Two atoms in a one-dimensional trap with a point barrier

Atoms A and B of masses 6 and 1 move on a continuous line, each in a harmonic trap with ħ = ω = 1, at whose centre sits a fixed point barrier C. Pairs repel by gδ(x − x′), with g(AB) = 5, g(AC) = 0.5 and g(BC) = 5. E is the second level of odd parity.

Bounds are rounded outwards (lower ones down, upper ones up). Gaps come from the printed numbers.

In mass-scaled coordinates this is a plane oscillator, where a pair of reduced mass μ makes a δ line of strength γ = g√μ: 5√(6/7) = 4.6291 for AB, 0.5√6 = 1.2247 for AC and 5√1 = 5.0000 for BC. Each ordering fills a wedge of angle φ, with cos²φ = (6/7) × 6/6² = 1/7 (67.792°) for BAC, cos²φ = (6/7) × 1/1² = 6/7 (22.208°) for ABC and φ = 90° for ACB. Free levels are 2, 2, 4, 4, 4, 4, 6, 6, …, and hard cores on all three pairs give 1 + 180°/67.792° in BAC, so 2 ≤ E ≤ 3.656.

In the free states with (1, 0) and (0, 1) quanta along and across AB, √π V = 4.6291 × [[1, 0], [0, 0]] + 1.2247 × [[1/7, 0.3499], [0.3499, 6/7]] + 5.0000 × [[6/7, −0.3499], [−0.3499, 1/7]] ≈ [[9.090, −1.321], [−1.321, 1.764]], with eigenvalues 1.533 and 9.321, so first order estimates 2 + 9.321/√π = 7.259, beyond even the hard-core value.

Weinstein weakens each line by letting it act on only n Hermite modes. With G their free resolvent, each negative eigenvalue of 1/γ + G(ε) is a level lifted above ε. Take ε = 3.18 and the mode x exp(−x²/2), which leaves 1.68 for the motion across. On one line G = Γ(−0.59)/2Γ(−0.09) = 0.1555. Between lines whose directions differ by θ, √π G = Σⱼ C(2j, j) 4⁻ʲ cos²ʲ⁻¹θ (cos²θ − 2j sin²θ)/(2j + 2 − ε):
AB and AC, θ = 67.792°: √(1/7) × [−1/1.18 − (11/14)/0.82 − (69/392)/2.82 − (25/784)/4.82 − 0.00535/6.82 + …], so the whole series gives G = −0.4000
AB and BC, θ = 22.208°: √(6/7) × [−1/1.18 + (2/7)/0.82 + (9/98)/2.82 − (135/2744)/6.82 + …], so G = −0.2819
AC and BC, θ = 180° − 90.000°: G = 0 at a right angle.
On AB, AC and BC, 1/γ + G = [[0.2160 + 0.1555, −0.4000, −0.2819], [−0.4000, 0.8165 + 0.1555, 0], [−0.2819, 0, 0.2000 + 0.1555]], with eigenvalues −0.0093, 0.516 and 1.19. Of two free levels under 3.18, one can stay, so E ≥ 3.18. At 3.23, [[0.416, −0.406, −0.252], [−0.406, 1.016, 0], [−0.252, 0, 0.400]] lifts zero of two, too few.

Rayleigh–Ritz with polynomials in each wedge's polar coordinates gives upper bounds. Gaps are relative to the shift from 2, about 1.22.
n | trial functions | lower | upper | gap | time
1 | hard cores | 3.18 | 3.66 | 39% | 0.13 s
2 | 18 | 3.219 | 3.236 | 1.4% | 0.16 s
4 | 60 | 3.22114 | 3.22142 | 0.023% | 0.22 s
8 | 126 | 3.221352 | 3.221388 | 0.0030% | 0.40 s
16 | 270 | 3.2213812 | 3.2213869 | 0.00047% | 1.1 s
32 | 432 | 3.2213857 | 3.2213869 | 9.8×10⁻⁵% | 3.6 s
So 3.2213857 ≤ E ≤ 3.2213869. Eight modes give 2.796 without AB (whose trial ⟨V⟩ is 0.102), 3.138 without AC (whose trial ⟨V⟩ is 0.077) and 2.997 without BC (whose trial ⟨V⟩ is 0.050).

The same methods enclose the other low levels of this symmetry.
level | free | bounds (lower at n = 8) | all cores hard
lowest | 2 | [2.519120, 2.519127] | 1 + 180°/90.000° ≈ 3.000 in ACB
third | 4 | [4.448212, 4.448231] | 3 + 180°/90.000° ≈ 5.000 in ACB
fourth | 4 | [4.546710, 4.546712] | 1 + 360°/90.000° ≈ 5.000 in ACB
fifth | 4 | [5.17539, 5.17553] | 3 + 180°/67.792° ≈ 5.655 in BAC
sixth | 4 | [5.539684, 5.539687] | 1 + 360°/67.792° ≈ 6.310 in BAC

Scaling all couplings:
g(AB), g(AC), g(BC) | lower at n = 16 | upper
0.5, 0.05, 0.5 | 2.4245384 | 2.4245389
2.5, 0.25, 2.5 | 3.0351455 | 3.0351492
10, 1, 10 | 3.3643861 | 3.3643938
50, 5, 50 | 3.5766070 | 3.5766169